Foreseeing from small pieces where a 2-RDM bound needs help: 10 electrons in 8 orbitals of the molecule [NH2][Ga]=[O]

The molecule GaH₂NO (SMILES [NH2][Ga]=[O]). Its heavy atoms lie in the xy plane. Bond lengths in Å: N–Ga 1.85; Ga–O 1.62. We keep 10 electrons in 8 localized RHF/def2-SVP orbitals, and freeze the other 38. Filled in the mean field: 1 = sp(O), 2 = σ(N–Ga), 3 = sp(N), 4 = p(O), 5 = πz(Ga–O). Empty: 6 = πz*(Ga–O), 7 = p(Ga), 8 = σ*(N–Ga–O).

H = Σ h_pq E_pq + ½ Σ (pq|rs)(E_pq E_rs − δ_qr E_ps), where E_pq = a_p†a_q + b_p†b_q, and a and b annihilate up and down electrons. Our bounds are for this finite model, defined by these rounded integrals, with h_pq = h_qp, (pq|rs) = (qp|rs) = (rs|pq) and all others zero. Repulsion integrals under 8 were replaced by their mean field. All energies are in millihartree.
h11 = −4632, h22 = −3474, h33 = −3050, h44 = −4106, h55 = −4073, h66 = −2678, h77 = −2661, h88 = −3043, h12 = −20, h13 = −6, h17 = 46, h18 = 171, h23 = −162, h24 = −5, h27 = −9, h28 = −154, h34 = 40, h37 = 89, h38 = −60, h47 = 562, h56 = 609, h78 = 27
(11|11) = 841, (11|22) = 173, (11|33) = 144, (11|44) = 646, (11|55) = 637, (11|66) = 310, (11|77) = 297, (11|88) = 294, (22|22) = 649, (22|33) = 512, (22|44) = 194, (22|55) = 195, (22|66) = 280, (22|77) = 294, (22|88) = 436, (33|33) = 656, (33|44) = 158, (33|55) = 158, (33|66) = 225, (33|77) = 258, (33|88) = 361, (44|44) = 654, (44|55) = 586, (44|66) = 315, (44|77) = 322, (44|88) = 308, (55|55) = 639, (55|66) = 333, (55|77) = 304, (55|88) = 307, (66|66) = 319, (66|77) = 285, (66|88) = 307, (77|77) = 314, (77|88) = 311, (88|88) = 388
(14|14) = 91, (15|15) = 89, (16|16) = 24, (17|17) = 21, (18|18) = 31, (23|23) = 47, (26|26) = 13, (27|27) = 12, (28|28) = 97, (37|37) = 31, (38|38) = 18, (45|45) = 30, (47|47) = 66, (48|48) = 10, (56|56) = 75, (58|58) = 10, (67|67) = 16, (68|68) = 40, (78|78) = 40
(11|17) = −11, (11|18) = −110, (11|28) = −32, (11|34) = −13, (11|37) = 17, (11|38) = 9, (11|47) = −162, (11|56) = −172, (22|12) = 16, (22|18) = 37, (22|23) = 20, (22|28) = 122, (22|37) = −48, (22|38) = 10, (22|47) = 26, (22|56) = 27, (33|12) = 15, (33|18) = 29, (33|23) = 43, (33|28) = 128, (33|37) = −101, (33|38) = −8, (33|47) = 22, (33|56) = 20, (33|78) = −10, (44|17) = −9, (44|18) = −46, (44|28) = −36, (44|34) = −11, (44|37) = 19, (44|38) = 10, (44|47) = −142, (44|56) = −132, (44|78) = −9, (55|17) = −9, (55|18) = −45, (55|28) = −36, (55|34) = −9, (55|37) = 18, (55|38) = 10, (55|47) = −121, (55|56) = −148, (55|78) = −8, (66|28) = −28, (66|37) = 11, (66|38) = 10, (66|47) = −14, (66|56) = −10, (77|18) = 8, (77|28) = −18, (77|37) = 9, (77|38) = 8, (77|56) = −11, (77|78) = −8, (88|18) = 16, (88|23) = 8, (88|28) = 38, (88|37) = −16, (88|38) = 9, (88|56) = −8
(12|28) = 12, (14|17) = −41, (15|16) = −43, (16|68) = 11, (17|78) = 11, (18|47) = 26, (18|56) = 28, (23|28) = 11, (23|37) = −9, (23|38) = 15, (23|78) = −21, (26|68) = −21, (27|38) = −9, (27|78) = −18, (28|37) = −40, (45|46) = −10, (45|57) = −9, (45|67) = 9, (47|56) = 58, (58|68) = 8

We want to raise a lower bound on the energy E of the lowest singlet. In a large molecule, trying every condition would be too slow. Can small pieces of it, as in the method of increments, tell us which to add? The variational 2-RDM (two-electron reduced density matrix) lower bound, or bootstrap, is a semidefinite program. Its unknowns are the one- and two-body moments (expectation values), and it minimizes ⟨H⟩ under conditions that the true state meets. The moments that it finds, the minimizer, need not be those of any state. They can be taken real, and averaged over spin rotations and the changes of orbitals' signs that leave H unchanged. We start with the sum rules ⟨N⟩ = 10, ⟨E_pq N⟩ = 10⟨E_pq⟩ and ⟨S²⟩ = 0, and with ⟨O†O⟩ ≥ 0 for every O that removes two electrons (the P condition), adds two (Q) or moves one (G). At each step we try several further conditions, and keep the cheapest that gains at least half as much as the best.

For orbital 1, say, α1 = a1†a1, β1 = b1†b1, α1′ = 1 − α1, n1 = E11, m1 = 2 − n1, S1 is its spin, and z1 and s1 project on zero and single occupation. A configuration lists the number of electrons in each orbital. The upper bound comes from a trial state, here the lowest singlet eigenvector, at −22179.570. Its main configurations, with their weights rounded down, are 22222000 94.0%, 22211110 1.9%, 22220200 0.82%, 22202020 0.51%, 20222002 0.51%, 22221100 0.50%. Numbers are computed in floating point unless they are called proved. Proved bounds are rounded outwards. Unproved energies and gains can be off by 1 in their last digit, as we round them so that they add up. Working uses the printed numbers, an expectation value given without working uses the unrounded moments, and a 0 may be a small number rounded.

We group each empty orbital with the filled one with which it has the largest exchange integral (pq|pq), which gives {1}, {2,8}, {3}, {4,7} and {5,6}. A piece is a few of these groups, with the other orbitals frozen at their mean-field occupations. P, Q and G are exact for two electrons or two holes, so the error starts with pairs of groups. We compare them with the lowest singlet of each such piece that has two to four empty orbitals.
piece | filled orbitals | largest integral that excites both | gap
{2,4,7,8} | σ(N–Ga) and p(O) | none | 2.667
{2,5,6,8} | σ(N–Ga) and πz(Ga–O) | none | 2.431
{4,5,6,7} | p(O) and πz(Ga–O) | (47|56) = 58 | 0.160
If these errors simply added, the whole bound's would be 5.258.

Step 1. P, Q and G give −22185.427, which leaves a gap of 5.857. We show a few of the moments, rounded, in units of 10⁻⁴. We mostly pick ones that differ a lot from the trial state's, or that a test below depends on.
moment | meaning | trial state | minimizer
m2m4 | holes in σ(N–Ga) times holes in p(O) | 10 | 263
m2n6 | holes in σ(N–Ga) times electrons in πz*(Ga–O) | 15 | 464
m4n7 | holes in p(O) times electrons in p(Ga) | 515 | 604
m4n8 | holes in p(O) times electrons in σ*(N–Ga–O) | 26 | 379
m5n8 | holes in πz(Ga–O) times electrons in σ*(N–Ga–O) | 32 | 487
n6n8 | electrons in πz*(Ga–O) times electrons in σ*(N–Ga–O) | 31 | 560
E82² | a pair from σ(N–Ga) to σ*(N–Ga–O) | −1469 | −1767
Against the trial state, the minimizer changes the terms of H that move no electrons by +4.23. Among the others, it saves most on moving a pair from σ(N–Ga) to σ*(N–Ga–O) (−2.89), then two electrons from p(O) and πz(Ga–O) to πz*(Ga–O) and p(Ga) (−2.55), then two electrons from σ(N–Ga) and sp(N) to p(Ga) and σ*(N–Ga–O) (−1.92).
With K = n6 + n7 + n8 electrons excited, ⟨K(K − 1)⟩/⟨K⟩ would be 1 for double excitations alone. It is 1.03 in the trial state and 2.38 in the minimizer, whose excitations come in larger bunches.

To find the numbered tests, we scan thousands of simple inequalities at the minimizer, and pick a few that it breaks, favouring short ones with a large estimated gain.

Erdahl's T1 condition is ⟨O†O + OO†⟩ ≥ 0 for any sum O of products of three annihilators. The three-body terms cancel.
(1) This tests the amplitude for moving two electrons from p(O) and πz(Ga–O) to πz*(Ga–O) and p(Ga) with the T1 operators u = a4a5a8 and v = a6a7a8, writing (u,v) for ⟨u†v + vu†⟩.
(u,u) = ⟨α4α5α8 + α4′α5′α8′⟩ = ⟨α8 + α4′α5′ − α4′α8 − α5′α8⟩ = 173 + 68 − 98 − 129 = 14
(v,v) = ⟨α6α7α8 + α6′α7′α8′⟩ = ⟨1 − α6 − α7 − α8 + α6α7 + α6α8 + α7α8⟩ = 10000 − 292 − 240 − 173 + 94 + 145 + 92 = 9626
(u,v) = ⟨a6†a7†a5a4⟩ = 753
For O = 13u − v, (O,O) = 169(14) + 9626 − 26(753) = −7586, which is impossible. The trial state gives 17737.

T2 is like T1, but for products of a creator followed by two annihilators.
(2) This tests the amplitude for moving two electrons from σ(N–Ga) and sp(N) to p(Ga) and σ*(N–Ga–O) with the T2 operators u = b2†a4a7, v = b4†a2a7 and w = b8†a3a4.
(u,u) = ⟨β2′α4α7 + β2α4′α7′⟩ = ⟨α4′ − β2′α4′ + β2′α7 − α4′α7⟩ = 216 − 69 + 59 − 215 = −9, which is already impossible
(v,v) = ⟨α2β4′α7 + α2′β4α7′⟩ = ⟨α2′ − α2′β4′ − α2′α7 + β4′α7⟩ = 129 − 69 − 50 + 87 = 97
(w,w) = ⟨α3α4β8′ + α3′α4′β8⟩ = ⟨1 − α3′ − α4′ − β8 + α3′α4′ + α3′β8 + α4′β8⟩ = 10000 − 76 − 216 − 173 + 43 + 44 + 91 = 9713
(u,v) = ⟨−a4†b4†b2a2⟩ = −24
(u,w) = ⟨a7†b8†b2a3⟩ = 452
(v,w) = 0
For O = 19u + 3v − w, (O,O) = 361(−9) + 9(97) + 9713 + 114(−24) − 38(452) − 6(0) = −12575, which is impossible. The trial state gives 2239.

Braces limit O to some orbitals. Doublet or quartet limits O to that spin. We can ask that a few orbitals have a positive reduced density matrix, with only the electron numbers and spins that the other orbitals can complete. Its higher moments are new unknowns, shared with any other condition on those orbitals.
A condition's cost is its number of Lagrange multipliers: one for an equation or inequality, and r(r + 1)/2 for each spin block with r rows, which makes 6304 for P, Q and G. Its gain is the rise in the bound when we add it and solve again. Its gain in its piece is defined in the same way, for the piece made of its own orbitals, with the conditions kept so far that lie there.
condition | cost | gain in its piece | gain
T1 on {2,4,7,8} | 220 | 1.580 | 0.092
quartet T2 on {2,5,6,8} | 300 | 1.542 | 0.579
quartet T2 on {4,5,6,7} | 300 | 0.022 | 0.041
density matrix of {2,4,7,8} | 902 | 2.667 | 0.798
density matrix of {2,5,6,8} | 902 | 2.431 | 1.700
density matrix of {4,5,6,7} | 902 | 0.160 | 0.269
We keep the density matrix of {2,5,6,8}, and the gap falls to 4.157.

Step 2.
moment | meaning | trial state | minimizer
z1 | sp(O) empty | 5 | 14
m4n7 | holes in p(O) times electrons in p(Ga) | 515 | 619
m4n8 | holes in p(O) times electrons in σ*(N–Ga–O) | 26 | 308
n7n8 | electrons in p(Ga) times electrons in σ*(N–Ga–O) | 69 | 331
E72E83 | electrons from σ(N–Ga) to p(Ga) and from sp(N) to σ*(N–Ga–O) | −275 | 16
⟨K(K − 1)⟩/⟨K⟩ is 1.89, against 1.03 in the trial state.

The negative eigenvalues of the whole T1 matrix, over spin orbitals, add up to −1175 in those units, with most weight on products of the orbitals 367 (12%), 478 (8%), 247 (4%) and 457 (4%). Those of T2 add up to −7490, led by 4†36 (2%), 4†37 (2%), 7†48 (2%) and 2†47 (2%).

(3) This tests the amplitude for moving two electrons from σ(N–Ga) and sp(N) to p(Ga) and σ*(N–Ga–O) with the T1 operators u = a4a7b8, v = a2a4b7 and w = b2a3a4.
(u,u) = ⟨α4α7β8 + α4′α7′β8′⟩ = ⟨α4′ − α4′α7 − α4′β8 + α7β8⟩ = 216 − 216 − 71 + 81 = 10
(v,v) = ⟨α2α4β7 + α2′α4′β7′⟩ = ⟨β7 + α2′α4′ − α2′β7 − α4′β7⟩ = 247 + 48 − 55 − 93 = 147
(w,w) = ⟨β2α3α4 + β2′α3′α4′⟩ = ⟨1 − β2′ − α3′ − α4′ + β2′α3′ + β2′α4′ + α3′α4′⟩ = 10000 − 113 − 72 − 216 + 28 + 50 + 40 = 9717
(u,v) = ⟨−a7†b8†b7a2⟩ = −37
(u,w) = ⟨−a7†b8†b2a3⟩ = −435
(v,w) = ⟨a2†b7†b2a3⟩ = 6
For O = 20u + 4v + w, (O,O) = 400(10) + 16(147) + 9717 + 160(−37) + 40(−435) + 8(6) = −7203, which is impossible. The trial state gives 3906.

(4) This tests the amplitude for moving two electrons from sp(O) and p(Ga) to p(O) and σ*(N–Ga–O) with the T2 operators u = b1†a1a7, v = b1†a4a8 and w = b8†a7a8.
(u,u) = ⟨α1β1′α7 + α1′β1α7′⟩ = ⟨α1′ − α1′β1′ − α1′α7 + β1′α7⟩ = 21 − 14 − 7 + 6 = 6
(v,v) = ⟨β1′α4α8 + β1α4′α8′⟩ = ⟨α4′ − β1′α4′ + β1′α8 − α4′α8⟩ = 216 − 3 + 12 − 83 = 142
(w,w) = ⟨α7α8β8′ + α7′α8′β8⟩ = ⟨β8 + α7α8 − α7β8 − α8β8⟩ = 156 + 85 − 81 − 128 = 32
(u,v) = ⟨a4†a8†a7a1⟩ = −43
(u,w) = ⟨a1†b8†b1a8⟩ = 9
(v,w) = ⟨−a4†b8†b1a7⟩ = −46
For O = 6u + 2v + w, (O,O) = 36(6) + 4(142) + 32 + 24(−43) + 12(9) + 4(−46) = −292, which is impossible. The trial state gives 161.

T2′ extends T2 by letting each of its two squares add its own single annihilators, on any of the same orbitals, to O.
condition | cost | gain in its piece | gain
quartet T2 on {2,4,7,8} | 300 | 1.580 | 0.176
density matrix of {2,4,7,8} | 902 | 2.667 | 0.770
density matrix of {4,5,6,7} | 902 | 0.160 | 0.201
T1 on {2,4,5,6,7,8} | 2695 | 1.217 | 0.213
T2′ on {2,5,6,8} | 2928 | 0.000 | 0.000
T2′ on {4,5,6,7} | 2928 | 0.146 | 0.064
We keep the density matrix of {2,4,7,8}, and the gap falls to 3.387.

Step 3. The unit is now 10⁻⁵.
moment | meaning | trial state | minimizer
z1 | sp(O) empty | 45 | 145
m3m4 | holes in sp(N) times holes in p(O) | 22 | 1466
m3n6 | holes in sp(N) times electrons in πz*(Ga–O) | 56 | 1961
S1·S8 | spin correlation of sp(O) and σ*(N–Ga–O) | −211 | −170
E72E83 | electrons from σ(N–Ga) to p(Ga) and from sp(N) to σ*(N–Ga–O) | −2753 | −785
⟨K(K − 1)⟩/⟨K⟩ is 1.72, against 1.03 in the trial state.

(5) X = β1′ + α8 − α1′ takes integer values, so X(X − 1) ≥ 0.
⟨½X(X − 1)⟩ = ⟨α1′ − α1′β1′ − α1′α8 + β1′α8⟩ = 235 − 145 − 232 + 119 = −23, which is impossible. The trial state gives 3.2.

From here on, if no candidate gains much, we also try T2′ on one or two pieces of three groups, which we pick by an estimate on the whole molecule.
condition | cost | gain in its piece | gain
quartet T2 on {2,4,7,8} | 300 | 0.000 | 0.000
T1 on {1,2,5,6,8} | 875 | 0.036 | 0.000
T1 on {3,4,5,6,7} | 875 | 0.185 | 0.135
T1 on {2,4,5,6,7,8} | 2695 | 0.061 | 0.029
T2′ on {2,5,6,8} | 2928 | 0.000 | 0.000
T2′ on {4,5,6,7} | 2928 | 0.146 | 0.100
T2′ on {2,3,4,7,8} | 10455 | 0.175 | 0.780
T2′ on {3,4,5,6,7} | 10455 | 0.362 | 0.388
The last addition has cut the gain of quartet T2 on {2,4,7,8} from 0.176 to 0.000. We keep T2′ on {2,3,4,7,8}, and the gap falls to 2.607.

Step 4.
moment | meaning | trial state | minimizer
z1 | sp(O) empty | 45 | 142
m3m5 | holes in sp(N) times holes in πz(Ga–O) | 55 | 1398
m3n6 | holes in sp(N) times electrons in πz*(Ga–O) | 56 | 1491
S1·S3 | spin correlation of sp(O) and sp(N) | 0 | 23
E65² | a pair from πz(Ga–O) to πz*(Ga–O) | −17381 | −18944
Against the trial state, the minimizer changes the terms of H that move no electrons by +3.46. Among the others, it saves most on moving a pair from πz(Ga–O) to πz*(Ga–O) (−1.17), then two electrons from σ(N–Ga) and sp(N) to p(Ga) and σ*(N–Ga–O) (−0.97), then an electron from σ(N–Ga) to σ*(N–Ga–O) (−0.64).
⟨K(K − 1)⟩/⟨K⟩ is 1.48, against 1.03 in the trial state.

The negative eigenvalues of T1 add up to −3501, led by 367 (17%), 366 (11%), 368 (8%) and 258 (8%). Those of T2 add up to −29285, led by 5†36 (5%), 5†37 (2%), 6†56 (2%) and 6†57 (2%).

(6) W = 2 S1·S8 − S1·S3 vanishes unless sp(O) has an unpaired electron. If only orbital 8 has one too, W ≥ −3/2, and if only 3 has, W ≥ −¼. If both have, W is ¼ in the quartet and −¼ ± ½√7 in the doublets. So, rounding down, W ≥ −(13/8) s1.
⟨(13/8) s1 + 2 S1·S8 − S1·S3⟩ = (13/8)(180) + 2(−173) − 23 = −76.5, which is impossible. The trial state gives 45.

condition | cost | gain in its piece | gain
T1 on {2,4,7,8} | 220 | 0.000 | 0.000
T1 on {4,5,6,7} | 220 | 0.022 | 0.010
T1 on {3,4,5,6,7} | 875 | 0.185 | 0.069
T2′ on {2,5,6,8} | 2928 | 0.000 | 0.000
T2′ on {1,2,5,6,8} | 10455 | 0.083 | 0.318
T2′ on {1,4,5,6,7} | 10455 | 0.158 | 0.117
T2′ on {3,4,5,6,7} | 10455 | 0.362 | 0.182
T2′ on {2,4,5,6,7,8} | 30201 | 0.409 | 0.296
We keep T2′ on {1,2,5,6,8}, and the gap falls to 2.289.

Step 5. The unit is now 10⁻⁴.
moment | meaning | trial state | minimizer
m3m5 | holes in sp(N) times holes in πz(Ga–O) | 5 | 143
m3n6 | holes in sp(N) times electrons in πz*(Ga–O) | 6 | 153
n6n8 | electrons in πz*(Ga–O) times electrons in σ*(N–Ga–O) | 31 | 161
E65² | a pair from πz(Ga–O) to πz*(Ga–O) | −1738 | −1902
E82E73 | electrons from σ(N–Ga) to σ*(N–Ga–O) and from sp(N) to p(Ga) | 1161 | 1283
⟨K(K − 1)⟩/⟨K⟩ is 1.47, against 1.03 in the trial state.

(7) This tests the amplitude for moving a pair from πz(Ga–O) to πz*(Ga–O) with the T2 operators u = b5†a3a6, v = b6†a3a6 and w = b6†a3a5.
(u,u) = ⟨α3β5′α6 + α3′β5α6′⟩ = ⟨α3′ − α3′β5′ − α3′α6 + β5′α6⟩ = 54 − 34 − 43 + 118 = 95
(v,v) = ⟨α3α6β6′ + α3′α6′β6⟩ = ⟨α6 − α3′α6 + α3′β6 − α6β6⟩ = 260 − 43 + 33 − 122 = 128
(w,w) = ⟨α3α5β6′ + α3′α5′β6⟩ = ⟨1 − α3′ − α5′ − β6 + α3′α5′ + α3′β6 + α5′β6⟩ = 10000 − 54 − 254 − 260 + 38 + 33 + 118 = 9621
(u,v) = ⟨b6†b5α3′ − b6†b5α6⟩ = −8 − (−91) = 83
(u,w) = ⟨−a6†b6†b5a5⟩ = 951
(v,w) = ⟨a6†a5 − a6†a5α3′ − a6†a5β6⟩ = 342 − (−5) − (−91) = 438
For O = 12u − 4v − w, (O,O) = 144(95) + 16(128) + 9621 − 96(83) − 24(951) + 8(438) = −1939, which is impossible. The trial state gives 5036.

condition | cost | gain in its piece | gain
quartet T2 on {2,5,6,8} | 300 | 0.000 | 0.000
T1 on {1,4,5,6,7} | 875 | 0.022 | 0.009
quartet T2 on {3,4,5,6,7} | 1275 | 0.204 | 0.087
T2′ on {4,5,6,7} | 2928 | 0.146 | 0.084
quartet T2 on {2,4,5,6,7,8} | 4095 | 0.046 | 0.070
T2′ on {1,2,4,7,8} | 10455 | 0.068 | 0.093
T2′ on {3,4,5,6,7} | 10455 | 0.362 | 0.150
T2′ on {2,4,5,6,7,8} | 30201 | 0.409 | 0.270
We keep T2′ on {3,4,5,6,7}, and the gap falls to 2.139.

In one more step we solve with 7 conditions, but the one that we would keep narrows the gap by only 3%. We stop without it.

At two of the five steps, a condition with the largest gain in its piece also gained most in the whole. These five additions cost 33169. Leaving out each addition in turn would lose 0.409, 0.107, 0.605, 0.286 and 0.150. For comparison, P, Q and G would leave 3.747 with all of T1 at a cost of 15792, or 0.208 with all of T2′ at a cost of 164856.

For the conditions that we kept, the Lagrange multipliers write H as a constant plus terms with nonnegative expectation values (a sum-of-squares certificate, too long to print). Rounding them and the trial state, checking in exact arithmetic and rounding the result outwards proves −22181.710 ≤ E ≤ −22179.569.
Evaluating the certificate in the trial state shows where the remaining gap is, rounded so as to add up: 0.035 in P, 0.421 in Q, 0.639 in G, 0.368 in the density matrix of {2,5,6,8}, 0.073 in the density matrix of {2,4,7,8}, 0.329 in T2′ on {2,3,4,7,8}, 0.119 in T2′ on {1,2,5,6,8} and 0.155 in T2′ on {3,4,5,6,7}.